Frustrating spins 1/2 on a pentagonal antiprism

All 10 sites have spin s = 1/2. H = Σ J Sᵢ·Sⱼ over 20 bonds:
J = 2 on 1–6, 1–7, 2–7, 2–8, 3–8, 3–9, 4–9, 4–10
J = 1 on 1–5, 4–5
J = x on 1–2, 2–3, 3–4, 5–6, 5–10, 6–7, 6–10, 7–8, 8–9, 9–10
As x rises from 0, bound the first point x* at which the ground state's total spin changes.

Bounds are rounded outwards (lower ones down, upper ones up), and the intercepts and slopes of the states' lines are rounded up. Percentages come from the printed bounds.

Write H = A + xB. For x ≤ 0, Lieb–Mattis applies to the sublattices {1,2,3,4} and {5…10}, of spins 4×1/2 = 2 and 6×1/2 = 3, so S = 1. Let E be the lowest energy with S = 1, and F that of the other 5 sectors. Certified diagonalization (<0.1 s) gives, at x = 0:
S | multiplets | energy ≥ | slope ⟨B⟩ ≤
0 | 42 | −7.223 | 0.902
1 | 90 | −7.780 | 1.826
2 | 75 | −6.210 | 1.771
3 | 35 | −3.236 | 2.108
4 | 9 | 0.499 | 2.440
The one sector left out has energy ≥ 4.499.

Split B into solvable pieces, with S(…) summing spins:
  0.5 S₂·S(1,3) ≥ −0.5×(1/2)×(1 + 1) = −0.5; likewise S₃·S(2,4)
  0.5 S(5,6,10)² ≥ 0.5×(1/2)×(3/2) = 0.375
  S₇·S(6,8) ≥ −(1/2)×(1 + 1) = −1; likewise S₉·S(8,10)
  0.5 S₁·S₂ ≥ −0.5×(1/2)×(1/2 + 1) = −0.375; likewise S₃·S₄
Pairs in several pieces get their full J: 2×0.5 = 1 on 1–2, 2–3 (and pairs equivalent by symmetry). Subtract the squares' s(s+1) terms, 1.5×0.75 = 1.125. So B ≥ −2×0.5 + 0.375 − 2×1 − 2×0.375 − 1.125 = −4.5. By Weyl, F ≥ −7.223 − 4.5x while E's state at x = 0 gives E ≤ −7.779 + 1.826x, so x* ≥ 0.556/6.326 ≥ 0.0878.

E and F are concave, so they lie above their chords and below their states' lines ⟨A⟩ + x⟨B⟩. The spin holds while one of E's lines is under F's chords, and has changed once one of F's lines is under E's chords. A coarse scan first finds the spin changed at x = 1, so start there.
x = 1: E ≥ −6.487 with line −6.953 + 0.467x, and F ≥ −6.951 (S = 0) with line −6.34 − 0.609x.
  −7.779 + 1.826x minus F's chord is −0.556 at 0 and 0.998 at 1, so x* ≥ 1×0.556/1.554 ≥ 0.35.
  −6.34 − 0.609x minus E's chord is 1.44 at 0 and −0.462 at 1, so x* ≤ 1×1.44/1.902 ≤ 0.76.
x = 0.5: E ≥ −6.966 with line −7.651 + 1.372x, and F ≥ −6.854 (S = 0) with line −7.124 + 0.542x.
  [0, 0.5] is safe: at worst, at 0.5, −6.965 < −6.854.
  −7.651 + 1.372x minus F's chord is −0.111 at 0.5 and 0.672 at 1, so x* ≥ 0.5 + 0.5×0.111/0.783 ≥ 0.57.
  −6.34 − 0.609x minus E's chord is 0.3215 at 0.5 and −0.462 at 1, so x* ≤ 0.5 + 0.5×0.3215/0.7835 ≤ 0.71.
x = 0.8: E ≥ −6.623 with line −7.33 + 0.885x, and F ≥ −6.864 (S = 0) with line −6.643 − 0.275x.
  −7.651 + 1.372x minus F's chord is −0.111 at 0.5 and 0.3106 at 0.8, so x* ≥ 0.5 + 0.3×0.111/0.4216 ≥ 0.578.
  −6.643 − 0.275x minus E's chord is 0.1855 at 0.5 and −0.24 at 0.8, so x* ≤ 0.5 + 0.3×0.1855/0.4255 ≤ 0.631.
x = 0.6: E ≥ −6.836 with line −7.573 + 1.23x, and F ≥ −6.835 (S = 0) with line −6.815 − 0.031x.
  −7.573 + 1.23x minus F's chord is −0.104 at 0.5 and 0 at 0.6, so x* ≥ 0.5 + 0.1×0.104/0.104 ≥ 0.6000.
  −6.815 − 0.031x minus E's chord is 0.0024 at 0.6 and −0.2168 at 0.8, so x* ≤ 0.6 + 0.2×0.0024/0.2192 ≤ 0.6022.

So 0.6000 ≤ x* ≤ 0.6022. The width is 0.37% of the lower end, and Weyl's bound reached 15% of that end. To first order in x, S = 0 would cross at (−7.223 + 7.78)/(1.826 − 0.902) ≈ 0.603. Classical spins start to cant near 0.243. Further diagonalization finds a ground state with S = 0 at x = 0.604, 1, 1.5, 2, 3, 5 and 10.